Temple's inequality for a quadratic potential with a 1/r³ core in three dimensions

(a) A particle in three dimensions has H = −∇² + V with V = r²/10 + 1/(4r³) (ħ²/2m = 1). E₀ is its lowest energy with angular momentum ℓ = 1. Enclose E₀ from the mean and variance of H in simple states, with a proved bound on the next level.
(b) As in (a), with V = r²/5 + 1/(4r³).
(c) As in (a), with V = 2r² + 1/(4r³).

Bounds are rounded outwards (lower ones down, upper ones up), ρ is rounded down, and energy variances are rounded up. Gaps and percentages come from the rounded numbers as printed.

(a) Writing ψ = rYf(r), with Y a spherical harmonic, makes f a radial function in 5 dimensions, with ∇²f = f″ + 4f′/r and weight r⁴.

Let E₁ be the next level in this sector. The isotonic potential V₀ = 25r²/256 + 61/(400r²) has levels eₙ = (5/16)(4n + 51/10). Since
  r³(V − V₀) = 3r⁵/1280 − 61r/400 + 1/4 = (r − 2)²(3r³/1280 + 7r²/800 + 39r/1600 + 1/16) + r⁴/1600 + r³/800 ≥ 0
min–max gives E₁ ≥ 91/32.

If E₁ ≥ ρ, then (H − E₀)(H − ρ) ≥ 0, so a state of mean energy η < ρ and variance σ² gives Temple's bounds η − σ²/(ρ − η) ≤ E₀ ≤ η. Take ρ = 17/6.

For f = φ = r^(3/2) e^(−3r/2), (H + 9/4)f = (r²/10 + 21/(2r) − 27/(4r²) + 1/(4r³))φ. Averaging over the normalized φ², ⟨rⁿ⁺¹⟩/⟨rⁿ⟩ = (n + 8)/3, so ⟨1/r⁶⟩ = 81/560, ⟨1/r⁵⟩ = 27/280, ⟨1/r⁴⟩ = 27/280, ⟨1/r³⟩ = 9/70, ⟨1/r²⟩ = 3/14, ⟨1/r⟩ = 3/7, ⟨r⟩ = 8/3, ⟨r²⟩ = 8 and ⟨r⁴⟩ = 880/9. Then
  (f, (H + 9/4)f) = ⟨r²/10 + 21/(2r) − 27/(4r²) + 1/(4r³)⟩ = 4/5 + 9/2 − 81/56 + 9/280 = 136/35
  ‖(H + 9/4)f‖² = ⟨r⁴/100 + 21r/10 − 27/20 + 1/(20r) + 441/(4r²) − 567/(4r³) + 813/(16r⁴) − 27/(8r⁵) + 1/(16r⁶)⟩ = 44/45 + 28/5 − 27/20 + 3/140 + 189/8 − 729/40 + 21951/4480 − 729/2240 + 81/8960 = 245671/16128
so η = −9/4 + 136/35 = 229/140 and σ² = 245671/16128 − (136/35)² < 0.134. Thus E₀ ≥ 229/140 − 0.134/(17/6 − 229/140) > 1.523.

So 1.523 ≤ E₀ ≤ 1.636, a gap of 8.5% of the height above the bottom of the well (1.33). Numerically (uncertified) E₀ ≈ 1.6124. On the same scale the lower bound misses it by 6.7%, and the upper by 1.8%. By Eckart's inequality this state has a squared overlap of at least (ρ − η)/(ρ − E₀) ≥ (503/420)/(17/6 − 1.523) ≥ 0.913 with the true one.

(b) The isotonic potential V₀ = 121r²/625 + 459/(2500r²) has levels eₙ = (11/25)(4n + 128/25). Since
  r³(V − V₀ + 2/625) = 4r⁵/625 + 2r³/625 − 459r/2500 + 1/4 = (r − 3/2)²(4r³/625 + 12r²/625 + 29r/625 + 12/125) + 17/500 ≥ 0
min–max gives E₁ ≥ 2508/625 − 2/625 = 2506/625.

Take ρ = 4.

For f = φ = r e^(−3r/2), (H + 9/4)f = (r²/5 + 9/r − 4/r² + 1/(4r³))φ. Averaging over the normalized φ², ⟨rⁿ⁺¹⟩/⟨rⁿ⟩ = (n + 7)/3, so ⟨1/r⁶⟩ = 81/80, ⟨1/r⁵⟩ = 27/80, ⟨1/r⁴⟩ = 9/40, ⟨1/r³⟩ = 9/40, ⟨1/r²⟩ = 3/10, ⟨1/r⟩ = 1/2, ⟨r⟩ = 7/3, ⟨r²⟩ = 56/9 and ⟨r⁴⟩ = 560/9. Then
  (f, (H + 9/4)f) = ⟨r²/5 + 9/r − 4/r² + 1/(4r³)⟩ = 56/45 + 9/2 − 6/5 + 9/160 = 1325/288
  ‖(H + 9/4)f‖² = ⟨r⁴/25 + 18r/5 − 8/5 + 1/(10r) + 81/r² − 72/r³ + 41/(2r⁴) − 2/r⁵ + 1/(16r⁶)⟩ = 112/45 + 42/5 − 8/5 + 1/20 + 243/10 − 81/5 + 369/80 − 27/40 + 81/1280 = 49397/2304
so η = −9/4 + 1325/288 = 677/288 and σ² = 49397/2304 − (1325/288)² < 0.274. Thus E₀ ≥ 677/288 − 0.274/(4 − 677/288) > 2.184.

So 2.184 ≤ E₀ ≤ 2.351, a gap of 9.0% of the height above the bottom of the well (1.86). Numerically (uncertified) E₀ ≈ 2.2881. On the same scale the lower bound misses it by 5.6%, and the upper by 3.4%. By Eckart's inequality this state has a squared overlap of at least (ρ − η)/(ρ − E₀) ≥ (475/288)/(4 − 2.184) ≥ 0.908 with the true one.

(c) The harmonic potential V₀ = 49r²/25 has levels eₙ = (7/5)(4n + 5). Since
  r³(V − V₀) = r⁵/25 + 1/4 ≥ 0
min–max gives E₁ ≥ 63/5.

Take ρ = 63/5.

For f = φ = r^(3/2) e^(−3r), (H + 9)f = (2r² + 21/r − 27/(4r²) + 1/(4r³))φ. Averaging over the normalized φ², ⟨rⁿ⁺¹⟩/⟨rⁿ⟩ = (n + 8)/6, so ⟨1/r⁶⟩ = 324/35, ⟨1/r⁵⟩ = 108/35, ⟨1/r⁴⟩ = 54/35, ⟨1/r³⟩ = 36/35, ⟨1/r²⟩ = 6/7, ⟨1/r⟩ = 6/7, ⟨r⟩ = 4/3, ⟨r²⟩ = 2 and ⟨r⁴⟩ = 55/9. Then
  (f, (H + 9)f) = ⟨2r² + 21/r − 27/(4r²) + 1/(4r³)⟩ = 4 + 18 − 81/14 + 9/35 = 1153/70
  ‖(H + 9)f‖² = ⟨4r⁴ + 84r − 27 + 1/r + 441/r² − 567/(2r³) + 897/(16r⁴) − 27/(8r⁵) + 1/(16r⁶)⟩ = 220/9 + 112 − 27 + 6/7 + 378 − 1458/5 + 24219/280 − 729/70 + 81/140 = 688873/2520
so η = −9 + 1153/70 = 523/70 and σ² = 688873/2520 − (1153/70)² < 2.06. Thus E₀ ≥ 523/70 − 2.06/(63/5 − 523/70) > 7.06.

So 7.06 ≤ E₀ ≤ 7.48, a gap of 7.4% of the height above the bottom of the well (5.64). Numerically (uncertified) E₀ ≈ 7.351. On the same scale the lower bound misses it by 5.2%, and the upper by 2.3%. By Eckart's inequality this state has a squared overlap of at least (ρ − η)/(ρ − E₀) ≥ (359/70)/(63/5 − 7.06) ≥ 0.925 with the true one.